Temple and Lehmann bounds for the cut-off Coulomb potential in two dimensions, |m| = 1

In the continuum in two dimensions, H = −½∇² + V(r) in atomic units, with V(r) = −1/(r + 0.5). Bound the lowest level E with |m| = 1, using N-term polynomials in r times r^(3/2) e^(−0.5r) or in r² times r^(3/2) e^(−0.05r²) as reduced radial functions. Errors are relative to the binding energy.

Bounds are rounded outwards (lower ones down, upper ones up), and Temple's parameter ρ is rounded down. Errors and the gap come from the printed numbers.

Temple's bound, E ≥ ⟨H⟩ − σ²/(ρ − ⟨H⟩) with σ² = ⟨H²⟩ − ⟨H⟩², follows from (H − E)(H − ρ) ≥ 0. It needs a ρ above ⟨H⟩ and no higher than the rest of this sector's spectrum. Interval arithmetic shows V ≥ −0.00835 − 0.875/r. That Coulomb potential, a constant plus ½[−b/r] with b = 1.75, adds ½[−b²/(2n + 3)²] to that constant for n nodes. It therefore has its second level at −0.00835 + ½[−(1.75/5)²] ≈ −0.06960, so take ρ = −0.0696. For reference, node counting gives −0.14911727 < E < −0.14911726. The tables give the N-term Ritz upper bound, that state's variance and Temple bound, and Lehmann's lower bound. Brackets give errors from the middle of the node count's interval.

For u = r^(3/2) e^(−0.5r), Hu/u = 0.75/r − 0.125 − 1/(0.5 + r). ⟨1/r⟩ = 1/3 ≈ 0.333333 and ⟨1/(0.5 + r)⟩ ≈ 0.272439, so ⟨H⟩ ≈ −0.147439. The square is 0.5625/r² − 0.1875/r + 0.015625 − 1.5/(r(0.5 + r)) + 0.25/(0.5 + r) + 1/(0.5 + r)², so ⟨H²⟩ ≈ 0.093750 − 0.062500 + 0.015625 − 0.182682 + 0.068110 + 0.092924 ≈ 0.025227 and σ² ≈ 0.003489. Temple subtracts 0.003489/0.07784 ≈ 0.04482.
With u normalized and ru added, the matrices of 1, H and H² are S ≈ [[1, 4], [4, 20]], H ≈ [[−0.147439, −0.61378], [−0.61378, −2.56811]] and G ≈ [[0.0252274, 0.0797254], [0.0797254, 0.425687]]. From the unrounded entries, Ritz's equation is λ² + 0.1516636λ + 0.0004785490 ≈ 0. Lehmann's bound, the best Temple bound in the span, is the root below ρ of det(G − ρH − λ(H − ρS)), here λ² − 0.5733224λ − 0.1111312 ≈ 0.
N | Ritz | its σ² | its Temple bound | Lehmann
1 | −0.1474 (1.2%) | 0.00349 | −0.193 (29%) | −0.193 (29%)
2 | −0.14843 (0.46%) | 0.00160 | −0.169 (13%) | −0.1531 (2.7%)
3 | −0.14896 (0.11%) | 0.000588 | −0.1564 (4.9%) | −0.1515 (1.6%)
4 | −0.149075 (0.028%) | 0.000251 | −0.1523 (2.1%) | −0.15007 (0.64%)
6 | −0.1491113 (0.0040%) | 0.0000656 | −0.14994 (0.55%) | −0.14939 (0.18%)
8 | −0.1491159 (0.00092%) | 0.0000221 | −0.14940 (0.19%) | −0.149205 (0.059%)
At N = 8 (1.3 s), the Ritz state's innermost 1% of probability carries 96% of σ², and its outermost 1% carries under 1%. The node count's ρ = −0.0623 would take Lehmann's bound to −0.149155 (0.025%).

For u = r^(3/2) e^(−0.05r²), Hu/u = 0.2 − 0.005r² − 1/(0.5 + r). ⟨r²⟩ = 20 and ⟨1/(0.5 + r)⟩ ≈ 0.2398101, so ⟨H⟩ ≈ −0.1398101. The square is 0.04 − 0.002r² + 0.000025r⁴ − 0.4/(0.5 + r) + 0.01r²/(0.5 + r) + 1/(0.5 + r)², so ⟨H²⟩ ≈ 0.04000000 − 0.04000000 + 0.01500000 − 0.09592404 + 0.03763696 + 0.06661777 ≈ 0.0233307 and σ² ≈ 0.0037838. Temple subtracts 0.0037838/0.070210 ≈ 0.05389.
Adding r²u gives S ≈ [[1, 20], [20, 600]], H ≈ [[−0.13981, −2.7637], [−2.7637, −56.0345]] and G ≈ [[0.0233307, 0.438212], [0.438212, 9.73532]]. From the unrounded entries, Ritz's equation is λ² + 0.146864λ + 0.000980876 ≈ 0. Lehmann's is λ² + 0.0803535λ − 0.0215084 ≈ 0.
N | Ritz | its σ² | its Temple bound | Lehmann
1 | −0.1398 (6.2%) | 0.00378 | −0.194 (30%) | −0.194 (30%)
2 | −0.1398 (6.2%) | 0.00384 | −0.195 (31%) | −0.193 (29%)
3 | −0.1463 (1.9%) | 0.00238 | −0.178 (19%) | −0.170 (14%)
4 | −0.14668 (1.6%) | 0.00226 | −0.177 (19%) | −0.170 (14%)
6 | −0.1481 (0.68%) | 0.00152 | −0.168 (13%) | −0.162 (8.6%)
8 | −0.14859 (0.35%) | 0.00109 | −0.163 (9.3%) | −0.1584 (6.2%)
At N = 8 (1.3 s), the Ritz state's innermost 1% of probability carries 59% of σ², and its outermost 1% carries 3%.

With ρ = −0.0696, the tables give at best −0.149205 ≤ E ≤ −0.1491159, a gap of 0.060%.